A two-dimensional electron and a repulsive charge in a magnetic field, with a flux line: moment bounds

In effective atomic units H = ½(p + A)² + 1/r in the continuum plane, with A_φ = r + (1/3)/r and no spin. Enclose E, the lowest level that goes as e^(imφ) with m = −2 and vanishes at the origin.

Bounds are rounded outwards (lower ones down, upper ones up). Gaps and percentages come from the printed numbers.

The radial potential is (25/18)/r² + 1/r − 5/3 + ½r². Without the charge, the lowest radial function is g = r^(5/3) exp(−½r²), at 1. Write E = 1 − b. Then b < 0, and g as a trial gives b ≥ −0.720 > −1.

The true radial function ψ is positive, so μⱼ = ∫rʲgψ dr are moments of a positive measure. Testing the equation against rʲg gives (b + j)μⱼ₊₁ = −μⱼ + ½j(j + 10/3)μⱼ₋₁. From μ₀ = 1,
  μ₁ = −1/b
  μ₂ = (−μ₁ + (13/6)μ₀)/(b + 1) = (6 + 13b)/[6b(1 + b)]
  μ₃ = (−μ₂ + (16/3)μ₁)/(b + 2) = (−38 − 45b)/[6b(1 + b)(2 + b)]
  μ₄ = (−μ₃ + (19/2)μ₂)/(b + 3) = (304 + 698b + 247b²)/[12b(1 + b)(2 + b)(3 + b)]
  μ₅ = (−μ₄ + (44/3)μ₃)/(b + 4) = (−10944 − 17318b − 4701b²)/[36b(1 + b)(2 + b)(3 + b)(4 + b)]
  μ₆ = (−μ₅ + (125/6)μ₄)/(b + 5) = (173888 + 421636b + 220152b² + 30875b³)/[72b(1 + b)(2 + b)(3 + b)(4 + b)(5 + b)]

So every Hankel determinant of the moments is positive. Each is cleared of positive factors here, and solved within the interval left so far.
  μ₀μ₂ − μ₁²: −6 + 13b² > 0, so b ≤ −0.67936.
  μ₁μ₃ − μ₂²: 156 + 150b − 224b² − 169b³ > 0, so b ≥ −0.69633.
  3×3, from μ₀ to μ₄: −1440 + 1368b + 12828b² + 6600b³ − 16330b⁴ − 16285b⁵ − 3718b⁶ > 0, so b ≤ −0.69103.
  3×3, from μ₁ to μ₅: 859104 + 3299040b + 3535896b² − 2139000b³ − 7629556b⁴ − 6151366b⁵ − 2030389b⁶ − 238290b⁷ > 0, so b ≥ −0.69145.
  4×4, from μ₀ to μ₆: 846408960 + 5053556736b + 8272487232b² − 6081103296b³ − 33143349600b⁴ − 31859197632b⁵ + 7369339144b⁶ + 38390471800b⁷ + 34339005536b⁸ + 15699144868b⁹ + 4033534379b¹⁰ + 551820256b¹¹ + 31223764b¹² > 0, so b ≤ −0.69129.

To illustrate, take b a little off the final result. At b = −0.7, μ₁ to μ₃ are 1.42857, 2.46032 and 3.96825, and the matrix from μ₁ has pivots 1.43 and −0.27. At b = −0.68, μ₁ to μ₄ are 1.47059, 2.17525, 4.29386 and 7.05645, and the matrix from μ₀ has pivots 1.00, 0.0126 and −93. So both are excluded.

Exact root isolation continues this, with abs(b) taken at the last upper bound:
last moment | degree in b | b ≥ | b ≤ | gap/abs(b) | seconds
μ₂ | 2 | −0.720 | −0.679 | 0.059 | <0.001
μ₃ | 3 | −0.697 | −0.679 | 0.026 | 0.001
μ₄ | 6 | −0.6964 | −0.6910 | 0.0078 | 0.002
μ₅ | 7 | −0.69145 | −0.69103 | 6.1e-4 | 0.003
μ₆ | 12 | −0.69145 | −0.69129 | 2.3e-4 | 0.005
μ₇ | 14 | −0.691312 | −0.691294 | 2.6e-5 | 0.007
μ₈ | 20 | −0.6913116 | −0.6913053 | 9.1e-6 | 0.01
μ₉ | 22 | −0.69130615 | −0.69130533 | 1.2e-6 | 0.02
μ₁₀ | 30 | −0.69130615 | −0.69130584 | 4.5e-7 | 0.04
So 1.69130584 ≤ E ≤ 1.69130615. First-order theory gives b ≈ −Γ(13/6)/Γ(8/3) ≈ −0.7194, which overstates the repulsion by 4.1%.